Ground-state positivity for the XXZ model on a triangle

Each site has a spin ½ with Pauli matrices X, Y, Z, and a string is a product of these. Without a trial state, bound ⟨O⟩ from below in every ground state, for
  (a) H = −2X₁X₂ − 2Y₁Y₂ − X₁X₃ − Y₁Y₃ − 2X₂X₃ − 2Y₂Y₃ + Z₁Z₂ − 3Z₁Z₃ + Z₂Z₃
    O = X₂X₃
  (b) H = 3X₁X₂ + 3Y₁Y₂ − X₁X₃ − Y₁Y₃ − X₂X₃ − Y₂Y₃ − Z₁Z₂ + 3Z₁Z₃ + 3Z₂Z₃
    O = Z₁Z₂
  (c) H = −X₁X₂ − Y₁Y₂ − 2X₁X₃ − 2Y₁Y₃ − 3X₂X₃ − 3Y₂Y₃ + Z₁Z₂ − Z₁Z₃ + Z₂Z₃
    O = X₂X₃

Lower bounds are rounded down. Percentages come from the rounded numbers as printed.

(a) No operator A can lower a ground state's energy E₀, so ⟨A†[H, A]⟩ = ⟨A†(H − E₀)A⟩ ≥ 0. Write Re for the Hermitian part. A commutator with H has mean 0 in any eigenstate. Take
  A₁ = 3Z₁Z₃ + iZ₁X₂Y₃ + 6iY₁X₂Z₃ + 4iX₁Y₂Z₃ + 5Y₁Y₃ + 2iZ₁Y₂X₃ + 3Z₂Z₃
    [H, A₁] = −20iY₁X₂Z₃ − 28Y₁Y₃ + 4Z₁Z₃ − 8Z₂Z₃ − 8iZ₁X₂Y₃ − 16iY₁Z₂X₃ − 4iX₁Z₂Y₃ + 2Y₂Y₃ + 24X₁X₃ + 8Y₁Y₂ − 26X₁X₂ + 10X₂X₃ − 12iZ₁Y₂X₃ + 4Z₁Z₂
    Re(A₁†[H, A₁]) = −304 − 32X₁X₂ − 40X₁X₃ − 130Z₁Z₂ + 234X₂X₃ + 146Y₁Y₂ − 38Y₁Y₃ + 34Y₂Y₃ + 74Z₁Z₃ + 56Z₂Z₃
  i[H, Y₁Z₂X₃]/2 = 2X₂X₃ + Z₁Z₂ − Z₂Z₃ − 2Y₁Y₂ + X₁X₃ − Y₁Y₃, whose mean is 0
  i[H, Y₁X₂Z₃]/2 = 2Z₁Z₃ − 2Z₂Z₃ + X₂X₃ − 2Y₁Y₃ − 3X₁X₂ − Y₁Y₂, whose mean is 0
  i[H, Z₁Y₂X₃]/2 = 2X₁X₃ − Y₁Y₂ + 2Z₁Z₂ − 2Z₁Z₃ + X₂X₃ + 3Y₂Y₃, whose mean is 0
  i[H, Z₁X₂Y₃]/2 = −2Y₁Y₃ + X₁X₂ + 2Z₁Z₃ − 2Z₁Z₂ − Y₂Y₃ − 3X₂X₃, whose mean is 0
Let W = 2Re(A₁†[H, A₁]) + 193(i[H, Y₁Z₂X₃]/2) − 46(i[H, Y₁X₂Z₃]/2) − 48(i[H, Z₁Y₂X₃]/2) − 76(i[H, Z₁X₂Y₃]/2), and compare it with O term by term:
operator | coefficient in W | in 988·O
X₂X₃ | 2·234 + 193·2 − 46 − 48 − 76·(−3) = 988 | 988
X₁X₂ | 2·(−32) − 46·(−3) − 76 = −2 | 0
X₁X₃ | 2·(−40) + 193 − 48·2 = 17 | 0
Z₁Z₂ | 2·(−130) + 193 − 48·2 − 76·(−2) = −11 | 0
Y₁Y₂ | 2·146 + 193·(−2) − 46·(−1) − 48·(−1) = 0 | 0
Y₁Y₃ | 2·(−38) + 193·(−1) − 46·(−2) − 76·(−2) = −25 | 0
Y₂Y₃ | 2·34 − 48·3 − 76·(−1) = 0 | 0
Z₁Z₃ | 2·74 − 46·2 − 48·(−2) − 76·2 = 0 | 0
Z₂Z₃ | 2·56 + 193·(−1) − 46·(−2) = 11 | 0
1 | 2·(−304) = −608 | 0
So 988·O = W + 608 + 2X₁X₂ − 17X₁X₃ + 11Z₁Z₂ + 25Y₁Y₃ − 11Z₂Z₃. As ⟨W⟩ ≥ 0 and no string's mean exceeds 1 in size, ⟨O⟩ ≥ (608 − 2 − 17 − 11 − 25 − 11)/988 = 271/494 ≥ 0.5485.

Numerically (uncertified) the least mean is 0.625, of which the bound proves 88%.

(b) Take
  A₁ = 5X₂ + 3iZ₁Y₂ − 10X₁ − 11iY₁Z₂ + 4Y₁X₂Y₃ + 2X₃ + 2iZ₂Y₃ − 8Z₁X₂Z₃ − 10iY₂Z₃
    [H, A₁] = 4X₁ − 2iY₁Z₂ + 4X₂ + 2iZ₁Y₂ + 38X₁Y₂Y₃ − 16iY₁Z₃ − 2X₁Z₂Z₃ − 2iZ₂Y₃ − 4Y₁Y₂X₃ − 34Y₁X₂Y₃ − 8X₃ − 4Z₁Z₂X₃ + 38Z₁X₂Z₃ + 50iY₂Z₃
    Re(A₁†[H, A₁]) = −952 + 24X₁X₂ + 30Y₁Y₂ + 926Z₁Z₂ + 96X₁X₃ + 196Y₂Y₃ − 14Y₁Y₃ + 96X₂X₃ + 114Z₁Z₃ − 108Z₂Z₃
  i[H, Y₁Z₂X₃]/2 = −3X₂X₃ + Z₁Z₂ − Z₂Z₃ − Y₁Y₂ − X₁X₃ − 3Y₁Y₃, whose mean is 0
  i[H, X₁Z₂Y₃]/2 = 3Y₂Y₃ + Z₂Z₃ − Z₁Z₂ + X₁X₂ + Y₁Y₃ + 3X₁X₃, whose mean is 0
  i[H, Z₁Y₂X₃]/2 = −3X₁X₃ − Y₁Y₂ + Z₁Z₂ − Z₁Z₃ − X₂X₃ − 3Y₂Y₃, whose mean is 0
  i[H, Z₁X₂Y₃]/2 = 3Y₁Y₃ + X₁X₂ + Z₁Z₃ − Z₁Z₂ + Y₂Y₃ + 3X₂X₃, whose mean is 0
Let W = Re(A₁†[H, A₁]) − 48(i[H, Y₁Z₂X₃]/2) + 30(i[H, X₁Z₂Y₃]/2) + 78(i[H, Z₁Y₂X₃]/2) − 54(i[H, Z₁X₂Y₃]/2):
operator | in W | in 980·O
Z₁Z₂ | 926 − 48 + 30·(−1) + 78 − 54·(−1) = 980 | 980
X₁X₂ | 24 + 30 − 54 = 0 | 0
Y₁Y₂ | 30 − 48·(−1) + 78·(−1) = 0 | 0
X₁X₃ | 96 − 48·(−1) + 30·3 + 78·(−3) = 0 | 0
Y₂Y₃ | 196 + 30·3 + 78·(−3) − 54 = −2 | 0
Y₁Y₃ | −14 − 48·(−3) + 30 − 54·3 = −2 | 0
X₂X₃ | 96 − 48·(−3) + 78·(−1) − 54·3 = 0 | 0
Z₁Z₃ | 114 + 78·(−1) − 54 = −18 | 0
Z₂Z₃ | −108 − 48·(−1) + 30 = −30 | 0
1 | −952 | 0
So 980·O = W + 952 + 2Y₂Y₃ + 2Y₁Y₃ + 18Z₁Z₃ + 30Z₂Z₃. Thus ⟨O⟩ ≥ (952 − 2 − 2 − 18 − 30)/980 = 45/49 ≥ 0.9183.

Numerically the least mean is 0.927, of which the bound proves over 99%.

(c) Take
  A₁ = 9Z₃ + 2iX₂Y₃ − 7Y₁Y₂Z₃ − 6iX₁Y₃ − 4iY₂X₃ + 11Z₂
    [H, A₁] = −28X₁X₂Z₃ + 36iX₁Y₃ − 12iX₂Y₃ − 20X₁Z₂X₃ + 8iX₁Y₂ + 16Y₁Y₂Z₃ + 8Y₁Z₂Y₃ + 12Z₃ + 6iY₁X₃ − 8iY₁X₂ + 40iY₂X₃ + 24Z₁ − 36Z₂ − 12Z₁X₂X₃
    Re(A₁†[H, A₁]) = −800 + 60X₁X₂ − 56X₁X₃ − 28Z₁Z₂ + 612X₂X₃ + 108Y₁Y₂ + 506Y₁Y₃ − 114Y₂Y₃ + 148Z₁Z₃ − 128Z₂Z₃
  i[H, Y₁Z₂X₃]/2 = X₂X₃ + 2Z₁Z₂ − 2Z₂Z₃ − 3Y₁Y₂ + X₁X₃ − Y₁Y₃, whose mean is 0
  i[H, Y₁X₂Z₃]/2 = Z₁Z₃ − Z₂Z₃ + 2X₂X₃ − 3Y₁Y₃ − X₁X₂ − Y₁Y₂, whose mean is 0
  i[H, Z₁Y₂X₃]/2 = X₁X₃ − 2Y₁Y₂ + 3Z₁Z₂ − 3Z₁Z₃ + X₂X₃ + Y₂Y₃, whose mean is 0
  i[H, Z₁X₂Y₃]/2 = −Y₁Y₃ + 2X₁X₂ + 3Z₁Z₃ − 3Z₁Z₂ − Y₂Y₃ − X₂X₃, whose mean is 0
Let W = Re(A₁†[H, A₁]) − 157(i[H, Y₁Z₂X₃]/2) + 195(i[H, Y₁X₂Z₃]/2) + 192(i[H, Z₁Y₂X₃]/2) + 78(i[H, Z₁X₂Y₃]/2):
operator | in W | in 959·O
X₂X₃ | 612 − 157 + 195·2 + 192 + 78·(−1) = 959 | 959
X₁X₂ | 60 + 195·(−1) + 78·2 = 21 | 0
X₁X₃ | −56 − 157 + 192 = −21 | 0
Z₁Z₂ | −28 − 157·2 + 192·3 + 78·(−3) = 0 | 0
Y₁Y₂ | 108 − 157·(−3) + 195·(−1) + 192·(−2) = 0 | 0
Y₁Y₃ | 506 − 157·(−1) + 195·(−3) + 78·(−1) = 0 | 0
Y₂Y₃ | −114 + 192 + 78·(−1) = 0 | 0
Z₁Z₃ | 148 + 195 + 192·(−3) + 78·3 = 1 | 0
Z₂Z₃ | −128 − 157·(−2) + 195·(−1) = −9 | 0
1 | −800 | 0
So 959·O = W + 800 − 21X₁X₂ + 21X₁X₃ − Z₁Z₃ + 9Z₂Z₃. Thus ⟨O⟩ ≥ (800 − 21 − 21 − 1 − 9)/959 = 748/959 ≥ 0.7799.

Numerically the least mean is 0.839, of which the bound proves 93%.